Seven strictly correlated electrons in a power-law dot with a Gaussian core

In the continuous plane, seven electrons have a density ρ that is the sum of a part ∝ exp(−r²), holding 1, and a part ∝ (1 + r²/100)⁻⁵, holding 6. Pairs at distance d repel with w = 1/d. V is the least mean repulsion of any plan, a joint distribution of the 7 positions with density ρ.

Bounds on V and on integrals are rounded outwards (lower ones down, upper ones up), and percentages come from the printed numbers unless stated otherwise. The tangent's constant term is rounded down.

For a closed-form bound, project each position stereographically to a unit vector X in three dimensions, with r = 2.8 on the equator. Then 1/d = cc′/|X − X′| for c² = 5.6/(7.84 + r²). By its tangent in |X − X′|² near 1.55², 1/|X − X′| is at least 0.6991 + 0.2685 X·X′. The pair sums are squares of Σc and ΣcX less self-terms, and a mean square is at least the squared mean. With ∫ρc ≥ 3.647, ∫ρc² ≤ 2.174 and |∫ρcX| ≥ 0.33, this gives V ≥ ½[0.6991(3.647² − 2.174) + 0.2685(0.33² − 2.174)] ≥ 3.61.

Upper bounds. The mean number N(r) within r is 1, 2, … at r = 1.11, 2.17, 3.27, 4.35, 5.62, 7.52. Cut ρ into 1400 thin annuli of equal weight, deal them into 200 equally likely configurations, optimize each one's angles and rotate it at random. Placing electrons at N(r) = t, 1 + t, 2 + t, … for 0 < t < 1 gives V ≤ 3.8361, the zigzag t, 2 − t, 2 + t, 4 − t, 4 + t, … gives 3.7841, and annealing the deal gives 3.7804 (2 s).

Lower bounds. Suppose w ≥ g = u(r) + u(r′) + Σ_{l≤L} K_l(r, r′) cos lθ at all radii and mutual angles θ, where each kernel K_l is positive semidefinite. Summed over all pairs and self-pairs, its term is a sum of squared multipole moments, which average at least those of ρ (zero for l > 0). So V ≥ 6∫ρu + ½∬ρρK₀ − ½Σ∫ρK_l(r, r). A semidefinite program finds g in 18 radial splines, and interval arithmetic checks it everywhere, lowering it slightly where needed. Gaps to the best plan are relative to its repulsion:
L | unknowns | V ≥ | gap | time | g at r = r′ = 3.8
0 | 171 | 3.1325 | 17% | 3 s | 0.132
1 | 342 | 3.6753 | 2.8% | 4 s | 0.182 + 0.062 cos θ
2 | 513 | 3.7650 | 0.41% | 6 s | 0.208 + 0.099 cos θ + 0.022 cos 2θ
3 | 684 | 3.7746 | 0.15% | 7 s | 0.218 + 0.113 cos θ + 0.032 cos 2θ + 0.006 cos 3θ
4 | 855 | 3.7747 | 0.15% | 10 s | 0.218 + 0.112 cos θ + 0.032 cos 2θ + 0.006 cos 3θ
Terms of g under 0.0005 in size are left out.

So 3.7747 ≤ V ≤ 3.7804. What follows is uncertified. In the best plan, multipole fluctuations account for 9% of the unrounded gap (l = 0), 15% (l = 1), 6% (l = 2) and 6% (l = 3). The rest is any other l, w − g on the plan's pairs, and discretization.

The bound's derivative approximates the Kantorovich potential v = δV/δρ; a trap −v would balance the repulsion. The last three columns are averages over the best plan, for an electron at r and for the count within r:
r | N(r) | ρ | v − v(12) | r² × outward force | distance to nearest neighbour | count's variance
0.42 | 0.20 | 0.34 | 1.50 | 0.02 | 2.4 | 0.16
0.78 | 0.60 | 0.25 | 1.43 | 0.13 | 2.2 | 0.24
1.3 | 1.20 | 0.13 | 1.31 | 0.43 | 2.2 | 0.18
2 | 1.85 | 0.069 | 1.12 | 1.04 | 2.4 | 0.25
2.8 | 2.56 | 0.053 | 0.927 | 1.74 | 2.9 | 0.26
3.5 | 3.22 | 0.043 | 0.781 | 2.33 | 3.3 | 0.17
4.1 | 3.78 | 0.035 | 0.673 | 2.88 | 4.0 | 0.18
4.9 | 4.46 | 0.026 | 0.549 | 3.46 | 4.2 | 0.35
5.8 | 5.12 | 0.018 | 0.431 | 4.01 | 4.9 | 0.17
6.9 | 5.74 | 0.011 | 0.314 | 4.58 | 5.4 | 0.33
8.8 | 6.39 | 0.0043 | 0.163 | 5.15 | 7.0 | 0.26
12 | 6.83 | 0.00088 | 0 | 5.70 | 9.2 | 0.14

How closely the rounded series for g follow w at r = r′ = 3.8 (rounded and not yet lowered, they can slightly exceed it):
θ | w | L = 1 | L = 2 | L = 4
15° | 1.008 | 0.242 | 0.323 | 0.358
30° | 0.508 | 0.236 | 0.305 | 0.331
45° | 0.344 | 0.226 | 0.278 | 0.293
60° | 0.263 | 0.213 | 0.247 | 0.252
75° | 0.216 | 0.198 | 0.215 | 0.215
90° | 0.186 | 0.182 | 0.186 | 0.186
105° | 0.166 | 0.166 | 0.163 | 0.166
120° | 0.152 | 0.151 | 0.148 | 0.152
150° | 0.136 | 0.128 | 0.133 | 0.137
180° | 0.132 | 0.120 | 0.131 | 0.132

Each program's dual is a relaxed pair distribution. In any plan 7 + 2⟨Σ_{i<j} cos lθ⟩ is a mean square, but these distributions need to keep it nonnegative only for l ≤ L:
l | L = 1 | L = 2 | L = 4 | plan
1 | 0.4 | 0.2 | 0.3 | 0.2
2 | −27 | 2.1 | 1.5 | 1.0
3 | 20 | −12 | 3 | 4
4 | 31 | 26 | 13 | 21
5 | −10 | −3 | 17 | 6
6 | −3 | 10 | 0.5 | 4

Some of the plan's configurations, as radii and angles from the outermost, with their repulsion before rounding:
9.6 at 0°, 7.8 at 110°, 4.3 at 220°, 3.6 at 300°, 2.5 at 39°, 2.2 at 142°, 0.29 at 278°: repulsion 3.75
7.6 at 0°, 6.7 at 88°, 5.3 at 230°, 3.5 at 154°, 3.0 at 304°, 1.7 at 46°, 0.52 at 217°: repulsion 3.85
9.1 at 0°, 6.7 at 100°, 4.5 at 200°, 4.4 at 284°, 2.2 at 20°, 1.7 at 124°, 0.70 at 263°: repulsion 3.81
10 at 0°, 6.2 at 100°, 4.9 at 276°, 4.1 at 191°, 2.6 at 10°, 1.4 at 111°, 0.86 at 266°: repulsion 3.78
11 at 0°, 5.7 at 96°, 5.3 at 270°, 4.0 at 184°, 2.7 at 4°, 1.2 at 104°, 1.0 at 263°: repulsion 3.77